Which solvable potential comes closest to a Coulomb centre inside an attractive shell?

In the continuum in three dimensions, H = −½∇² + V(r) in atomic units, with V(r) = −1/r − 0.1e^(−(r − 6)²). With n radial nodes, bound the levels (n = 0, ℓ = 1), (n = 1, ℓ = 0), (n = 0, ℓ = 2) and (n = 1, ℓ = 1) by pointwise comparison with solvable potentials. Errors, in brackets, are relative to the binding energy.

Bounds are rounded outwards (lower ones down, upper ones up); bounds on U − W may have an extra margin. Errors and the gap come from the printed numbers.

Let U be V plus the centrifugal term. If U − W ≥ c everywhere, min–max puts each level above c plus W's level, and U − W ≤ c puts it below. Each c is proved in interval arithmetic, for rounded parameters. Only some of the forms tried are listed. On each side the last is the best, leaving aside any that barely improves on a simpler one. Errors are measured from the middle of the node count's interval.

For n = 0, ℓ = 1, U = −1/r − 0.1e^(−(r − 6)²) + 1/r², and a validated node count gives −0.1519 < E < −0.1518.
- The Kratzer form, W = ½[s(s − 1)/r² − b/r], has the level ½[−b²/(2n + 2s)²]. With s = 1.85 and b = 1.28: W = 0.78625/r² − 0.64/r and U − W ≥ −0.1543, tightest at r ≈ 1.2 and 6.0. Adding ½[−(1.28/3.7)²] ≈ −0.0598 gives E ≥ −0.215 (42%).
- The Pöschl–Teller form, W = ½[α²s(s − 1)/sinh²(αr) − α²b(b + 1) sech²(αr)], has the level ½[−α²(b − s − 2n)²] if b > s + 2n. With α = 0.084, s = 1.25 and b = 8.29: W = 0.0011025/sinh²(0.084r) − 0.2717057448 sech²(0.084r) and U − W ≥ −0.0301, tightest at r ≈ 1.7, 6.0 and 31. Adding ½[−(0.084·7.04)²] ≈ −0.1749 gives E ≥ −0.205 (35%).
- The oscillator form, W = ½[s(s − 1)/r² + b²r²], has the level ½[b(4n + 2s + 1)]. With s = 2 and b = 0.0706: W = 1/r² + 0.00249218r² and U − W ≤ −0.2831, tightest at r ≈ 4.5 and 7.7. Adding ½[0.0706·5] ≈ 0.1765 gives E ≤ −0.106 (30%).
- Coulomb, with s = 2 and b = 2: W = 1/r² − 1/r and U − W ≤ 0, tightest at r = 0 and ∞. Adding ½[−(2/4)²] ≈ −0.1250 gives E ≤ −0.125 (18%).
- From above, the search found no gain from moving s away from 2 in the Coulomb and oscillator forms.
The gap is 53%. This is how far the two best curves lie from U:
r | 1.7 | 3.1 | 5.1 | 7.2 | 10
probability inside r | 2% | 15% | 50% | 85% | 98%
Pöschl–Teller, below | 0.0004 | 0.050 | 0.050 | 0.076 | 0.083
Coulomb, above | 9×10⁻¹⁰ | 0.00002 | 0.044 | 0.024 | 1×10⁻⁸

For n = 1, ℓ = 0, U = −1/r − 0.1e^(−(r − 6)²), and a validated node count gives −0.1585 < E < −0.1584.
- Pöschl–Teller, with α = 0.63, s = 0.62 and b = 2.65: W = −0.04675482/sinh²(0.63r) − 1.919507625 sech²(0.63r) and U − W ≥ −0.2639, tightest at r ≈ 0.24 and 5.9. Adding ½[−(0.63·0.03)²] ≈ −0.0002 gives E ≥ −0.265 (67%).
- Coulomb, with s = 1 and b = 2: W = −1/r and U − W ≥ −0.1001, tightest at r ≈ 6.0. Adding ½[−(2/4)²] ≈ −0.1250 gives E ≥ −0.226 (43%).
- Kratzer, with s = 0.97 and b = 1.84: W = −0.01455/r² − 0.92/r and U − W ≥ −0.113, tightest at r ≈ 0.36 and 6.0. Adding ½[−(1.84/3.94)²] ≈ −0.10905 gives E ≥ −0.223 (41%).
- Pöschl–Teller, with α = 0.13, s = 1 and b = 5.68: W = −0.32061328 sech²(0.13r) and U − W ≤ 0.0001, tightest at r ≈ 4.4, 7.9 and ∞. Adding ½[−(0.13·2.68)²] ≈ −0.0607 gives E ≤ −0.060 (62%).
- Coulomb, with s = 1 and b = 2: W = −1/r and U − W ≤ 0, tightest at r = 0 and ∞. Adding ½[−(2/4)²] ≈ −0.1250 gives E ≤ −0.125 (21%).

For n = 0, ℓ = 2, U = −1/r − 0.1e^(−(r − 6)²) + 3/r², and a validated node count gives −0.07558 < E < −0.07557.
- Pöschl–Teller, with α = 0.14, s = 2.74 and b = 5.7: W = 0.04672248/sinh²(0.14r) − 0.374262 sech²(0.14r) and U − W ≥ −0.03842, tightest at r ≈ 6.1 and 19. Adding ½[−(0.14·2.96)²] ≈ −0.08586 gives E ≥ −0.1243 (64%).
- The Morse form, W = ½[α²b²(e^(−2α(r − s)) − 2e^(−α(r − s)))], has the level ½[−α²(b − n − ½)²] if b > n + ½, on the whole line, which only lowers it. With α = 0.31, s = 5.2 and b = 1.77: W = 0.150535845[e^(−0.62(r − 5.2)) − 2e^(−0.31(r − 5.2))] and U − W ≥ −0.0408, tightest at r ≈ 2.2, 6.1 and 17. Adding ½[−(0.31·1.27)²] ≈ −0.07750 gives E ≥ −0.1183 (57%).
- Oscillator, with s = 3 and b = 0.0235: W = 3/r² + 0.000276125r² and U − W ≤ −0.12306, tightest at r ≈ 12. Adding ½[0.0235·7] ≈ 0.08225 gives E ≤ −0.0408 (46%).
- Pöschl–Teller, with α = 0.14, s = 3.11 and b = 5.31: W = 0.06430858/sinh²(0.14r) − 0.32835978 sech²(0.14r) and U − W ≤ 0.00009, tightest at r ≈ 4.4, 7.9 and ∞. Adding ½[−(0.14·2.2)²] ≈ −0.04743 gives E ≤ −0.0473 (37%).
- Coulomb, with s = 3 and b = 2: W = 3/r² − 1/r and U − W ≤ 0, tightest at r = 0 and ∞. Adding ½[−(2/6)²] ≈ −0.05556 gives E ≤ −0.0555 (27%).

For n = 1, ℓ = 1, U = −1/r − 0.1e^(−(r − 6)²) + 1/r², and a validated node count gives −0.056413 < E < −0.056412.
- Morse, with α = 0.35, s = 2.96 and b = 2.32: W = 0.329672[e^(−0.7(r − 2.96)) − 2e^(−0.35(r − 2.96))] and U − W ≥ −0.05344, tightest at r ≈ 1.3, 6.2 and 14. Adding ½[−(0.35·0.82)²] ≈ −0.04118 gives E ≥ −0.0947 (68%).
- Pöschl–Teller, with α = 0.16, s = 1.61 and b = 5.47: W = 0.01257088/sinh²(0.16r) − 0.45300352 sech²(0.16r) and U − W ≥ −0.04856, tightest at r ≈ 1.0, 6.1 and 16. Adding ½[−(0.16·1.86)²] ≈ −0.04428 gives E ≥ −0.0929 (65%).
- Oscillator, with s = 2 and b = 0.011: W = 1/r² + 0.0000605r² and U − W ≤ −0.07419, tightest at r ≈ 20. Adding ½[0.011·9] ≈ 0.04950 gives E ≤ −0.0246 (56%).
- Pöschl–Teller, with α = 0.053, s = 2 and b = 8.64: W = 0.002809/sinh²(0.053r) − 0.1169802432 sech²(0.053r) and U − W ≤ 0.00003, tightest at r ≈ 15 and ∞. Adding ½[−(0.053·4.64)²] ≈ −0.03024 gives E ≤ −0.0302 (46%).
- Coulomb, with s = 2 and b = 2: W = 1/r² − 1/r and U − W ≤ 0, tightest at r = 0 and ∞. Adding ½[−(2/6)²] ≈ −0.055556 gives E ≤ −0.05555 (1.5%).

By these comparisons, the step from (n = 1, ℓ = 0) up to (n = 0, ℓ = 1) is between −0.08 and 0.10, which leaves their order open.